Checking a proposed bound for a multi-spin Ising model in a transverse field on the complete bipartite graph of 2 + 3 sites

Each site has a spin ½ with Pauli matrices X, Y, Z, and a string is a product of these. A bound on the lowest eigenvalue E₀ is claimed by adding the numbered lines. Is the proof sound, and is the claim true?
  (a) H = Z₁Z₂Z₃Z₄ + Z₁Z₂Z₃Z₅ + Z₁Z₂Z₄Z₅ − 5X₁ − 5X₂ − 2X₃ − 2X₄ − 2X₅
    (1) −5X₁ − 5X₂ + Z₁Z₂Z₃Z₄ ≥ −√51, as these anticommute
    (2) Z₁Z₂Z₃Z₅ ≥ −1
    (3) −2X₃ ≥ −2
    (4) −2X₄ ≥ −2
    (5) −2X₅ + Z₁Z₂Z₄Z₅ ≥ −√5, as these anticommute
    Claim: E₀ ≥ −5 − √5 − √51
  (b) H = Z₁Z₂Z₃Z₄ + Z₁Z₂Z₃Z₅ + Z₁Z₂Z₄Z₅ − 5X₁ − 5X₂ − 5X₃ − 5X₄ − 5X₅
    (1) −5X₁ ≥ −5
    (2) −5X₂ ≥ −5
    (3) −5X₃ + Z₁Z₂Z₃Z₄ ≥ −√26, as these anticommute
    (4) −5X₄ + Z₁Z₂Z₄Z₅ ≥ −√26, as these anticommute
    (5) −5X₅ + Z₁Z₂Z₃Z₅ ≥ −√26, as these anticommute
    Claim: E₀ ≥ −10 − 3√26
  (c) H = 4Z₁Z₂Z₃Z₄ + 4Z₁Z₂Z₃Z₅ + 4Z₁Z₂Z₄Z₅ − X₁ − X₂ − 2X₃ − 2X₄ − 2X₅
    (1) −X₁ ≥ −1
    (2) −X₂ ≥ −1
    (3) −2X₃ + 4Z₁Z₂Z₃Z₄ + 4Z₁Z₂Z₃Z₅ ≥ −6, as these anticommute
    (4) −2X₄ + 4Z₁Z₂Z₄Z₅ ≥ −2√5, as these anticommute
    (5) −2X₅ ≥ −2
    Claim: E₀ ≥ −10 − 2√5

Proved bounds are rounded outwards (lower ones down, upper ones up). Percentages come from the rounded numbers as printed.

(a) Line by line:
(1) X₁ and X₂ commute, and leave the cross term 2(−5X₁)(−5X₂) = 50X₁X₂. The square is 51 + 50X₁X₂, so the minimum is −√101, not −√51.
(2) (Z₁Z₂Z₃Z₅)² = 1, so the minimum is −1.
(3) (−2X₃)² = 4, so the minimum is −2.
(4) (−2X₄)² = 4, so the minimum is −2.
(5) (−2X₅ + Z₁Z₂Z₄Z₅)² = 5, so the minimum is −√5.
The left sides add up to H. With line (1) corrected, the argument proves only E₀ ≥ −√101 − 1 − 2 − 2 − √5 = −5 − √5 − √101 ≥ −17.2860, against the claimed −5 − √5 − √51 ≈ −14.3775.

For an upper bound, take the state with X₁ = X₂ = X₃ = X₄ = X₅ = 1. Only products of the fixed strings have nonzero means, so ⟨Z₁Z₂Z₃Z₄⟩ = ⟨Z₁Z₂Z₃Z₅⟩ = ⟨Z₁Z₂Z₄Z₅⟩ = 0. This gives ⟨H⟩ = −5 − 5 − 2 − 2 − 2 = −16. That is below the claimed bound, so the claim is false.

Hence −17.2860 ≤ E₀ ≤ −16, a gap of 8.0% of the trial energy's depth below the spectrum's mean (at 0). Numerically (uncertified) E₀ ≈ −16.1087, so the lower bound has 92% of the slack.

(b) Line by line:
(1) (−5X₁)² = 25, so the minimum is −5.
(2) (−5X₂)² = 25, so the minimum is −5.
(3) (−5X₃ + Z₁Z₂Z₃Z₄)² = 26, so the minimum is −√26.
(4) (−5X₄ + Z₁Z₂Z₄Z₅)² = 26, so the minimum is −√26.
(5) (−5X₅ + Z₁Z₂Z₃Z₅)² = 26, so the minimum is −√26.
The left sides add up to H. So the proof is sound, and E₀ ≥ −10 − 3√26 ≥ −25.2971.

For an upper bound, take the state with X₁ = X₂ = X₃ = X₄ = X₅ = 1. Then ⟨Z₁Z₂Z₃Z₄⟩ = ⟨Z₁Z₂Z₃Z₅⟩ = ⟨Z₁Z₂Z₄Z₅⟩ = 0. This gives ⟨H⟩ = −5 − 5 − 5 − 5 − 5 = −25.

Hence −25.2971 ≤ E₀ ≤ −25, a gap of 1.2% of the trial energy's depth below the spectrum's mean (at 0). Numerically E₀ ≈ −25.0752, so the lower bound has 75% of the slack.

(c) Line by line:
(1) (−X₁)² = 1, so the minimum is −1.
(2) (−X₂)² = 1, so the minimum is −1.
(3) Z₁Z₂Z₃Z₄ and Z₁Z₂Z₃Z₅ commute, and leave the cross term 2(4Z₁Z₂Z₃Z₄)(4Z₁Z₂Z₃Z₅) = 32Z₄Z₅. The square is 36 + 32Z₄Z₅, so the minimum is −2√17, not −6.
(4) (−2X₄ + 4Z₁Z₂Z₄Z₅)² = 20, so the minimum is −2√5.
(5) (−2X₅)² = 4, so the minimum is −2.
The left sides add up to H. With line (3) corrected, the argument proves only E₀ ≥ −1 − 1 − 2√17 − 2√5 − 2 = −4 − 2√5 − 2√17 ≥ −16.7184, against the claimed −10 − 2√5 ≈ −14.4721.

For an upper bound, take these blocks side by side (unnormalized, with Z = 1 on ↑):
  |↑↑↓⟩ + |↑↓↑⟩ + 7|↑↓↓⟩ + |↓↑↑⟩ + 7|↓↑↓⟩ + |↓↓↓⟩ on sites 1, 2 and 5, with ⟨X₁⟩ = ⟨X₂⟩ = ⟨X₅⟩ = 14/51, ⟨Z₁Z₂⟩ = −49/51, ⟨Z₁Z₂Z₅⟩ = 47/51
  |↑↓⟩ + |↓↑⟩ + 7|↓↓⟩ on sites 3 and 4, with ⟨X₃⟩ = ⟨X₄⟩ = 14/51, ⟨Z₃⟩ = ⟨Z₄⟩ = −49/51, ⟨Z₃Z₄⟩ = 47/51
A term's mean is the product of its parts' means in the blocks. This gives ⟨H⟩ = 4·(−49/51)·(47/51) + 4·(47/51)·(−49/51) + 4·(47/51)·(−49/51) − 14/51 − 14/51 − 2·(14/51) − 2·(14/51) − 2·(14/51) ≤ −12.8212. That does not contradict the claim.

On any set of mutually anticommuting strings P, Σ⟨P⟩² ≤ 1, because the operator Σ⟨P⟩P has the mean Σ⟨P⟩² and squares to that same number. These inequalities can be added with weights. The weighted sets
  1 × {Z₁Z₂Z₃Z₄, X₁}
  1 × {Z₁Z₂Z₃Z₄, X₂}
  6 × {Z₁Z₂Z₃Z₄, X₃}
  2 × {Z₁Z₂Z₃Z₅, X₂}
  6 × {Z₁Z₂Z₃Z₅, X₅}
  2 × {Z₁Z₂Z₄Z₅, X₁}
  6 × {Z₁Z₂Z₄Z₅, X₄}
add up to 8⟨Z₁Z₂Z₃Z₄⟩² + 8⟨Z₁Z₂Z₃Z₅⟩² + 8⟨Z₁Z₂Z₄Z₅⟩² + 3⟨X₁⟩² + 3⟨X₂⟩² + 6⟨X₃⟩² + 6⟨X₄⟩² + 6⟨X₅⟩² ≤ 24. By Cauchy–Schwarz, with each squared coupling divided by its coefficient in that sum,
  ⟨H⟩² ≤ 24·(16/8 + 16/8 + 16/8 + 1/3 + 1/3 + 4/6 + 4/6 + 4/6) = 208,
so E₀ ≥ −4√13 ≥ −14.4223. The claim is true, though its proof was not sound.

Hence −14.4223 ≤ E₀ ≤ −12.8212, a gap of 12% of the trial energy's depth below the spectrum's mean (at 0). Numerically E₀ ≈ −13.2111, so the lower bound has 76% of the slack.